Testing a trial state with one node for a quadratic-plus-quartic potential on the line

(a) A particle on the line has H = −d²/dx² + V with V = x⁴/4 + 9x² (ħ²/2m = 1). E₀ < E₁ < … are its levels among even states. By symmetry all formulas are written for x > 0. The state ψ = (x² − 3/10)φ with φ = e^(−3x²/2) has as many nodes as the eigenfunction of E₁, and mean energy C. Prove or refute the claim E₁ ≤ C.
(b) A particle on the line has H = −d²/dx² + V with V = x⁴/4 + 9x² (ħ²/2m = 1). E₀ < E₁ < … are its levels among odd states. Writing ψ = xf(|x|) makes f a radial function in 3 dimensions, with ∇²f = f″ + 2f′/x and weight x². Below, x stands for |x|. The state f = (x² − 2/3)φ with φ = e^(−3x²/2) has as many nodes as the eigenfunction of E₁, and mean energy C. Prove or refute the claim E₁ ≤ C.

Bounds are rounded outwards (lower ones down, upper ones up), and C is rounded towards E₁. Gaps and percentages come from the rounded numbers as printed.

(a) The variational principle covers the trial state only if it is orthogonal to the exact lowest state. Here ψ′/φ = 29x/10 − 3x³. Averaging over the normalized φ², ⟨xⁿ⁺²⟩/⟨xⁿ⟩ = (n + 1)/6, so ⟨x²⟩ = 1/6, ⟨x⁴⟩ = 1/12, ⟨x⁶⟩ = 5/72 and ⟨x⁸⟩ = 35/432. Then
  norm = ⟨x⁴ − 3x²/5 + 9/100⟩ = 1/12 − 1/10 + 9/100 = 11/150
  kinetic = ⟨9x⁶ − 87x⁴/5 + 841x²/100⟩ = 5/8 − 29/20 + 841/600 = 173/300
  potential = ⟨x⁸/4 + 177x⁶/20 − 2151x⁴/400 + 81x²/100⟩ = 35/1728 + 59/96 − 717/1600 + 27/200 = 6949/21600
so C = (173/300 + 6949/21600)/(11/150) = 19405/1584 < 12.251.

The harmonic potential V₀ = 5929x²/625 has levels eₙ = (77/25)(4n + 1). Since
  V − V₀ + 1/4 = x⁴/4 − 304x²/625 + 1/4 = (1/4)(x² − 1)² + 17x²/1250 ≥ 0
min–max gives E₁ ≥ 77/5 − 1/4 = 303/20. That exceeds C, so the claim is false.

A second Ritz value is always an upper bound. Take φ = e^(−19x²/12) and the orthogonal χ = (x² − 3/19)φ. Matrix elements are taken as (g, Hh) = ∫(g′h′ + Vgh). Averaging over the normalized φ², ⟨xⁿ⁺²⟩/⟨xⁿ⟩ = 3(n + 1)/19, so ⟨x²⟩ = 3/19, ⟨x⁴⟩ = 27/361, ⟨x⁶⟩ = 405/6859 and ⟨x⁸⟩ = 8505/130321. Then
  (φ, Hφ) = ⟨x⁴/4 + 685x²/36⟩ = 27/1444 + 685/228 = 3274/1083
  (φ, Hχ) = ⟨x⁶/4 + 3247x⁴/171 − 2129x²/228⟩ = 405/27436 + 9741/6859 − 2129/1444 = −541/13718
  (χ, Hχ) = ⟨x⁸/4 + 12961x⁶/684 − 80875x⁴/4332 + 9349x²/1444⟩ = 8505/521284 + 583245/521284 − 727875/521284 + 28047/27436 = 99192/130321
  ‖χ‖² = ⟨x⁴ − 6x²/19 + 9/361⟩ = 27/361 − 18/361 + 9/361 = 18/361
The Ritz values solve (E − 3274/1083)(E − 16532/1083) = 292681/9383112, so E₀ ≤ 3301/361 − √((6629/1083)² + 292681/9383112) < 3.021 and E₁ ≤ 3301/361 + √((6629/1083)² + 292681/9383112) < 15.268.

So 15.150 ≤ E₁ ≤ 15.268, a gap of 0.97% of the spacing E₁ − E₀ (12.2). Numerically (uncertified) E₁ ≈ 15.2616. On the same scale the lower bound misses it by 0.91%, and the upper by 0.052%.

(b) Here f′/φ = 4x − 3x³. Averaging over the normalized φ², ⟨xⁿ⁺²⟩/⟨xⁿ⟩ = (n + 3)/6, so ⟨x²⟩ = 1/2, ⟨x⁴⟩ = 5/12, ⟨x⁶⟩ = 35/72 and ⟨x⁸⟩ = 35/48. Then
  norm = ⟨x⁴ − 4x²/3 + 4/9⟩ = 5/12 − 2/3 + 4/9 = 7/36
  kinetic = ⟨9x⁶ − 24x⁴ + 16x²⟩ = 35/8 − 10 + 8 = 19/8
  potential = ⟨x⁸/4 + 26x⁶/3 − 107x⁴/9 + 4x²⟩ = 35/192 + 455/108 − 535/108 + 2 = 2491/1728
so C = (19/8 + 2491/1728)/(7/36) = 6595/336 < 19.628.

The harmonic potential V₀ = 961x²/100 has levels eₙ = (31/10)(4n + 3). Since
  V − V₀ + 3/8 = x⁴/4 − 61x²/100 + 3/8 = (1/4)(x² − 61/50)² + 29/10000 ≥ 0
min–max gives E₁ ≥ 217/10 − 3/8 = 853/40. That exceeds C, so the claim is false.

Take φ = e^(−19x²/12) and the orthogonal χ = (x² − 9/19)φ. Averaging over the normalized φ², ⟨xⁿ⁺²⟩/⟨xⁿ⟩ = 3(n + 3)/19, so ⟨x²⟩ = 9/19, ⟨x⁴⟩ = 135/361, ⟨x⁶⟩ = 2835/6859 and ⟨x⁸⟩ = 76545/130321. Then
  (φ, Hφ) = ⟨x⁴/4 + 685x²/36⟩ = 135/1444 + 685/76 = 6575/722
  (φ, Hχ) = ⟨x⁶/4 + 6467x⁴/342 − 3499x²/228⟩ = 2835/27436 + 97005/13718 − 10497/1444 = −1299/13718
  (χ, Hχ) = ⟨x⁸/4 + 12853x⁶/684 − 132719x⁴/4332 + 20605x²/1444⟩ = 76545/521284 + 4048695/521284 − 5972355/521284 + 185445/27436 = 419085/130321
  ‖χ‖² = ⟨x⁴ − 18x²/19 + 81/361⟩ = 135/361 − 162/361 + 81/361 = 54/361
The Ritz values solve (E − 6575/722)(E − 46565/2166) = 187489/3127704, so E₀ ≤ 33145/2166 − √((6710/1083)² + 187489/3127704) < 9.102 and E₁ ≤ 33145/2166 + √((6710/1083)² + 187489/3127704) < 21.503.

So 21.325 ≤ E₁ ≤ 21.503, a gap of 1.4% of the spacing E₁ − E₀ (12.4). Numerically (uncertified) E₁ ≈ 21.4977. On the same scale the lower bound misses it by 1.4%, and the upper by 0.043%.